LiBe⁶⁺ at a bond length of 3, lowest δ state: from a local energy fitted at a few configurations to a proof

An electron moves around two fixed nuclei on the z axis: A, of charge 4, at z = −1.5, and B, of charge 3, at z = 1.5. Its distances are a from A and b from B. E is the lowest level with angular momentum 2 about the z axis. In atomic units, without the constant Coulomb energy between A and B,
  H = −∇²/2 + V, with V = −4/a − 3/b.
A large variational calculation gives E ≈ −1.79937 (computed), and the continuum for this symmetry starts at 0. The task is to prove a lower bound without a basis set.

The configurations are |a − b| ≤ 3 ≤ a + b. Let c = (a² + b² − 9)/(2ab), the cosine of the angle between the directions to A and B. The lowest state is unique and has no nodes beyond those that its symmetry forces, so it is χ times a function of a and b, where χ = (x + iy)². As ∇²χ = 0, ∇²(χf) = χΔf, where Δf = ∇²f + 2∇χ·∇f/χ. Then
  |∇a|² = 1, |∇b|² = 1, ∇a·∇b = c, Δa = 6/a, Δb = 6/b.

The local energy of φ = χ exp(−S) is
  W = Hφ/φ = V + ΔS/2 − |∇S|²/2.
For any state ψ of this form, integration by parts gives ⟨ψ|H − W|ψ⟩ = ∫|∇ψ − ψ∇φ/φ|²/2 ≥ 0, so E ≥ inf W (Barta's inequality). Here S must be finite inside the region. It may have cusps, but no kink across a surface, which would add a delta function to W. It is easy to choose the coefficients that maximize the lowest W on a sample of configurations, but that proves nothing, since the optimum tends to push W down wherever it is not sampled. So minimize W numerically to find a counterexample, a simple configuration where W is lower, add it to the sample, and optimize again. The coefficients are rounded one at a time, optimizing the rest again. Rounding can lower W a little. The final bound is a round number just below inf W, and its gap to E comes from the printed numbers. Where W can diverge, the constraint is that its leading coefficient is not negative. Limits are for ε → 0⁺.

Take S = αa + βb + γ(a − b)² + δ ln(50 + a² + b²) + η ln(5 + a − b), for which
  ∂S/∂a = α + 2γ(a − b) + η/(5 + a − b) + 2δa/(50 + a² + b²),
  ∂S/∂b = β − 2γ(a − b) − η/(5 + a − b) + 2δb/(50 + a² + b²),
  ΔS = 6α/a + 12γ(a − b)/a + 6β/b − 12γ(a − b)/b + 4γ − 4γc + 6η/(a(5 + a − b)) − 6η/(b(5 + a − b)) − 2η/(5 + a − b)² + 2ηc/(5 + a − b)² + 28δ/(50 + a² + b²) − 4δa²/(50 + a² + b²)² − 4δb²/(50 + a² + b²)² − 8δabc/(50 + a² + b²)².
The last three terms of S were picked by scanning about 30 simple ones, with constants sized from the variational wave function. That scan already optimized S over all configurations, and proved E ≥ −1.8086 with
  S = 1.077a + 0.403b − 0.0896(a − b)² + 1.4 ln(50 + a² + b²) − 0.56 ln(5 + a − b).
Here the coefficients are found again from a sample, and the known optimum's gap to E sets how finely to round, and when to stop.

Begin with a sample of typical configurations, drawn at random from the variational wave function and moved to the nearest points of a coarse grid:
  a = 3, b = 2 (on the side of B): W ≈ −2.8333 + α + 1.5β + 0.33333γ + 0.21366δ − 0.10185η − (0.70711α + 0.2357β + 0.94281γ + 0.082309δ + 0.078567η)² − (0.66667β − 1.3333γ + 0.042328δ − 0.11111η)²
  a = 1.5, b = 2.5 (on the side of A): W ≈ −3.8667 + 2α + 1.2β + 0.53333γ + 0.23464δ + 0.13333η − (0.70711α − 0.04714β − 1.5085γ + 0.032233δ + 0.18856η)² − (0.70553β + 1.4111γ + 0.060302δ − 0.17638η)²
  a = 2.5, b = 2.5 (in the midplane): W ≈ −2.8 + 1.2α + 1.2β + 1.44γ + 0.21581δ − 0.0288η − (0.70711α + 0.19799β + 0.072408δ + 0.10182η)² − (0.67882β + 0.054306δ − 0.13576η)²
  a = 3.5, b = 1.5 (on the side of B): W ≈ −3.14286 + 0.857143α + 2β − 3.61905γ + 0.207439δ − 0.172983η − (0.707107α + 0.370389β + 1.34687γ + 0.0939677δ + 0.0481025η)² − (0.602339β − 2.40935γ + 0.0280157δ − 0.0860484η)²
  a = 2.5, b = 4.5 (on the side of A): W ≈ −2.26667 + 1.2α + 0.666667β − 1.68889γ + 0.16797δ + 0.153086η − (0.707107α + 0.549972β − 0.628539γ + 0.110919δ + 0.0523783η)² − (0.444444β + 1.77778γ + 0.0522876δ − 0.148148η)²
  a = 2, b = 3 (on the side of A): W ≈ −3 + 1.5α + β + 0.33333γ + 0.21366δ + 0.083333η − (0.70711α + 0.2357β − 0.94281γ + 0.067344δ + 0.11785η)² − (0.66667β + 1.3333γ + 0.063492δ − 0.16667η)²

Round 1. The best coefficients for the sample are about η = −10, δ = 9.7, γ = −0.37, β = −2.242 and α = 2.306, and the lowest W in it is then −1.7803. That is above the computed E, so W must be lower somewhere else.
A counterexample is a = ε, b = 3 + ε (at A), where
  εW → 3α − 18γ + 3η/2 − 4.
With these coefficients that is −5.4, so W → −∞. Add it to the sample.

Round 2. The best coefficients for the sample are about η = −0.66, δ = 2, γ = −0.0984, β = 0.3263 and α = 1.073, and the lowest W in it is then −1.8001.
A counterexample is a = 3 + ε, b = ε (at B), where
  εW → 3β − 18γ − 3η/8 − 3.
With these coefficients that is −0.0024, so W → −∞. Add it to the sample.

Round 3. The best coefficients for the sample are about η = −0.67, δ = 2.03, γ = −0.0992, β = 0.322 and α = 1.0733, and the lowest W in it is then −1.8001.
A counterexample is a = 2.9, b = 0.1 (between A and B, on the side of B), where
  W ≈ −31.3793 + 1.03448α + 30β − 158.207γ + 0.23505δ − 3.7464η − (0.707107α − 0.707107β + 7.9196γ + 0.0677815δ + 0.181309η)².
With these coefficients that is −1.984. Add it to the sample.

Round 4. The best coefficients for the sample are about η = −0.69, δ = 2.03, γ = −0.1004, β = 0.32 and α = 1.076, and the lowest W in it is then −1.8007.
A counterexample is a = 2.7, b = 0.3 (between A and B, on the side of B), where
  W ≈ −11.4815 + 1.11111α + 10β − 38.6667γ + 0.240489δ − 1.23772η − (0.707107α − 0.707107β + 6.78823γ + 0.0591515δ + 0.19111η)².
With these coefficients that is −1.8868. Add it to the sample.

Round 5. The best coefficients for the sample are about η = −0.73, δ = 2.06, γ = −0.103, β = 0.313 and α = 1.0804, and the lowest W in it is then −1.8015.
A counterexample is a = 5, b = 5 (in the midplane), where
  W ≈ −1.4 + 0.6α + 0.6β + 0.36γ + 0.1218δ − 0.0072η − (0.7071α + 0.5798β + 0.1287δ + 0.02546η)² − (0.4047β + 0.04047δ − 0.08094η)².
With these coefficients that is −1.8381. Add it to the sample.

Round 6. The best coefficients for the sample are about η = −0.53, δ = 1.48, γ = −0.088, β = 0.41 and α = 1.0704, and the lowest W in it is then −1.8043.
A counterexample is a = 0.05, b = 3.05 (on the axis, on the side of A), where
  W ≈ −80.9836 + 60α + 0.983607β − 354.098γ + 0.230603δ + 29.5082η − (0.707107α + 0.707107β + 0.073924δ)².
With these coefficients that is −1.8305. Add it to the sample.

Round 7. The best coefficients for the sample are about η = −0.53, δ = 1.48, γ = −0.088, β = 0.4093 and α = 1.071, and the lowest W in it is then −1.8044.
A counterexample is a = 3, b = 0.4 (on the side of B), where
  W ≈ −8.833 + α + 7.5β − 31.93γ + 0.2313δ − 0.8714η − (0.7071α + 0.04714β + 3.432γ + 0.07235δ + 0.08684η)² − (0.7055β − 3.669γ + 0.009541δ − 0.09283η)².
With these coefficients that is −1.8207. Add it to the sample.

Round 8. The best coefficients for the sample are about η = −0.55, δ = 1.45, γ = −0.0884, β = 0.408 and α = 1.0786, and the lowest W in it is then −1.8046.
A counterexample is a = 0.2, b = 3.2 (on the axis, on the side of A), where
  W ≈ −20.9375 + 15α + 0.9375β − 84.375γ + 0.225887δ + 7.03125η − (0.707107α + 0.707107β + 0.0797665δ)².
With these coefficients that is −1.8184. Add it to the sample.

Round 9. The best coefficients for the sample are about η = −0.55, δ = 1.44, γ = −0.0883, β = 0.4083 and α = 1.0804, and the lowest W in it is then −1.8047.
A counterexample is a = 3, b = 4 (on the side of A), where
  W = −α²/2 − 2αβ/3 + 2αγ/3 − 34αδ/225 − αη/12 − β²/2 − 2βγ/3 − 4βδ/25 + βη/12 − 4γ²/3 − 4γδ/225 + γη/3 − 82δ²/5625 + δη/450 − η²/48 + α + 3β/4 + γ/6 + 968δ/5625 + η/24 − 25/12.
With these coefficients that is −1.8158. Add it to the sample.

Round 10. The best coefficients for the sample are about η = −0.56, δ = 1.4, γ = −0.0894, β = 0.4023 and α = 1.0787, and the lowest W in it is then −1.8079.
A counterexample is a = 3, b = 0.6 (on the side of B), where
  W ≈ −6.3333 + α + 5β − 17.4γ + 0.23033δ − 0.55698η − (0.70711α + 0.070711β + 3.0547γ + 0.072903δ + 0.085999η)² − (0.70356β − 3.3771γ + 0.014223δ − 0.095076η)².
With these coefficients that is −1.8135. Add it to the sample.

Round 11. The best coefficients for the sample are about η = −0.46, δ = 1.4, γ = −0.086, β = 0.4324 and α = 1.049, and the lowest W in it is then −1.8081.
A counterexample is a = 1.3, b = 2.8 (on the side of A), where
  W ≈ −4.14835 + 2.30769α + 1.07143β − 1.8544γ + 0.229498δ + 0.277529η − (0.707107α + 0.0514789β − 1.96688γ + 0.0357258δ + 0.187322η)² − (0.70523β + 2.11569γ + 0.0663412δ − 0.201494η)².
With these coefficients that is −1.8110. Add it to the sample.

Round 12. The best coefficients for the sample are about η = −0.54, δ = 1.4, γ = −0.0888, β = 0.4091 and α = 1.072, and the lowest W in it is then −1.8081.
No configuration is much lower now. With S = 1.072a + 0.4091b − 0.0888(a − b)² + 1.4 ln(50 + a² + b²) − 0.54 ln(5 + a − b), the inequality W ≥ −1.809, with its denominators cleared, was verified rigorously for all configurations by Bernstein subdivision. That proves E ≥ −1.809, which leaves a gap of 0.0096 to the computed E. This bound is worse than the −1.8086 that the scan had already proved. Without rounding, the lowest W in the sample could reach −1.8079 (computed). So no coefficients can give more than about that, and the rest of the gap needs more terms.